Exactly solvable pieces for the spin-1/2 Heisenberg model on the breathing pyrochlore lattice, J = (1, −1/3)

Spins 1/2 sit on the infinite breathing pyrochlore lattice. Its 3D cell has four sites (A1 to A4), and A2(0,0,1) is A2 shifted by (0,0,1) cells. Each cell's twelve bonds form two symmetry classes:
class 1, J₁ = 1: A1–A2, A1–A3, A1–A4, A2–A3, A2–A4, A3–A4 (making tetrahedra)
class 2, J₂ = −1/3: A1–A2(0,0,1), A1–A3(0,−1,0), A1–A4(−1,0,0), A2–A3(0,−1,−1), A2–A4(−1,0,−1), A3–A4(−1,1,0) (making tetrahedra)
H = Σ J Sᵢ·Sⱼ counts each bond once, with ħ = 1. Bound the ground-state energy per site, e.

Decimal bounds are rounded outwards (lower ones down, upper ones up). Gaps and percentages come from the printed numbers.

Let cₖ be the mean of ⟨S·S⟩ over class k. The classes have 3/2 and 3/2 bonds per site, so e = (3/2)c₁ − (1/2)c₂. An operator inequality on a small piece, averaged over its symmetry copies, constrains c₁ and c₂ in any state. Minimizing e under such constraints gives a lower bound. A piece's sites are numbered as listed, and a sum of spins shares its letter with its quantum number.

Single bonds allow −3/4 ≤ c₁, c₂ ≤ 1/4, so e ≥ −5/4, with the optimum c = (−3/4, 1/4).

Stars.
(a) On the three-arm star {A1, A2, A3, A4}, K = S₂+S₃+S₄ and T = S₁+K give S₁·K = (1/2)T(T+1) − (1/2)K(K+1) − 3/8, with minimum −5/4 at (K, T) = (3/2, 1) (next −3/4 at (1/2, 0), then 1/4 at (1/2, 1)). Its three bonds of class 1 give 3c₁ ≥ −5/4, which the last optimum's −9/4 violates.
By c₂ ≤ 1/4 and (a), e = (1/2)(−c₂) + (1/2)(3c₁) ≥ −1/8 − 5/8 = −3/4, now at c = (−5/12, 1/4).

Simplices.
(b) On the triangle {A1, A2, A4}, T = S₁+S₂+S₃ gives S₁·S₂ + S₁·S₃ + S₂·S₃ = (1/2)T(T+1) − 9/8, with minimum −3/4 at T = 1/2 (next 3/4 at 3/2). Its three bonds of class 1 give 3c₁ ≥ −3/4, which the last optimum's −5/4 violates.
By c₂ ≤ 1/4 and (b), e = (1/2)(−c₂) + (1/2)(3c₁) ≥ −1/8 − 3/8 = −1/2, now at c = (−1/4, 1/4).

Complete multipartite pieces.
(c) On the square {A1, A2, A3, A4} (opposite corners first), K = S₁+S₂, L = S₃+S₄ and T = K+L give K·L = (1/2)T(T+1) − (1/2)L(L+1) − (1/2)K(K+1), with minimum −2 at (K, L, T) = (1, 1, 0) (next −1 at (1, 1, 1)). Its four bonds of class 1 give 4c₁ ≥ −2, which the last optimum's −1 satisfies.
They gain nothing, as c = (−1/4, 1/4) still satisfies both inequalities kept for these pieces. The other is 4c₂ ≥ −2, from equal weights on the square {A1, A2(0,0,1), A3(0,−1,0), A4(−1,0,0)} (opposite corners first).

Pieces with weighted inner bonds gain nothing, as c = (−1/4, 1/4) still satisfies all 28 inequalities kept for these pieces, which aren't listed here.

Trial states give upper bounds.
Put A3 and A4 down and A1 and A2 up, reversing with each step along the first or second axis. Then 4 of 6 and 0 of 6 bonds are antiparallel, so c = (−1/12, 1/4) and e ≤ −1/4 = −0.25.
On each antiparallel bond, with i up and j down, now apply exp(−2iθ SˣᵢSʸⱼ), and write s = sin θ, u = cos θ. These gates commute, and a partner of spin S shortens a site's mean spin by u^(2S). Summing 2S over a site's partners gives m = 2. With g = uᵐ⁻¹, a gated bond's ⟨S·S⟩ is multiplied by gᵢgⱼ + s(gᵢ + gⱼ), and any other's by u^(2S) for each partner that its ends don't share:
  c₁ = 1/12 − (1/6)u² − (1/3)su
  c₂ = (1/4)u⁴
At s = 0.4, c ≈ (−0.1789, 0.1764) and e ≤ −0.3565.
Or isolate the bonds {A1, A2} and {A3, A4}, repeated in every cell. Rotation-averaged ground states make all other bonds vanish. So e ≤ (−2 × 3/4)/4 = −3/8 = −0.375.

Each row keeps the pieces above it, except in the last column. Gaps run from the exact fractions above to the −3/8 of the product of pieces, relative to its magnitude.
pieces added | inequalities kept for these pieces (the strongest for each left side) | e ≥ | gap | e ≥ from these and single bonds
single bonds | 4 | −1.2500 | 233% | −1.2500
stars | 7 | −0.7500 | 100% | −0.7500
simplices | 2 | −0.5000 | 33% | −0.5000
complete multipartite pieces | 2 | −0.5000 | 33% | −0.8750
pieces with weighted inner bonds | 28 | −0.5000 | 33% | −0.5000
The last column also rests on:
  6c₁ ≥ −3/2, from weights 2 (3–4) and 1 (1–3, 1–4, 2–3, 2–4) on the braced square {A1, A2, A3, A4}
  for complete multipartite pieces, e = (1/2)(−c₂) + (3/8)(4c₁) ≥ −1/8 − 3/4 = −7/8
  for pieces with weighted inner bonds, e = (1/2)(−c₂) + (1/4)(6c₁) ≥ −1/8 − 3/8 = −1/2
Of the inequalities kept in all rows together, 34 aren't printed above, as no bound in the table needs them.

So −0.5000 ≤ e ≤ −0.3750. The product of pieces, with c = (−1/4, 0), leaves slack 1/4 in c₂ ≤ 1/4 and 0 in (b). Multiplied by 1/2 and 1/2, that is 100% and 0% of the gap of 1/8. With e ≤ −3/8, single bonds and the lettered inequalities force −0.250 ≤ c₁ ≤ −0.166; c₂ ≥ 0.000.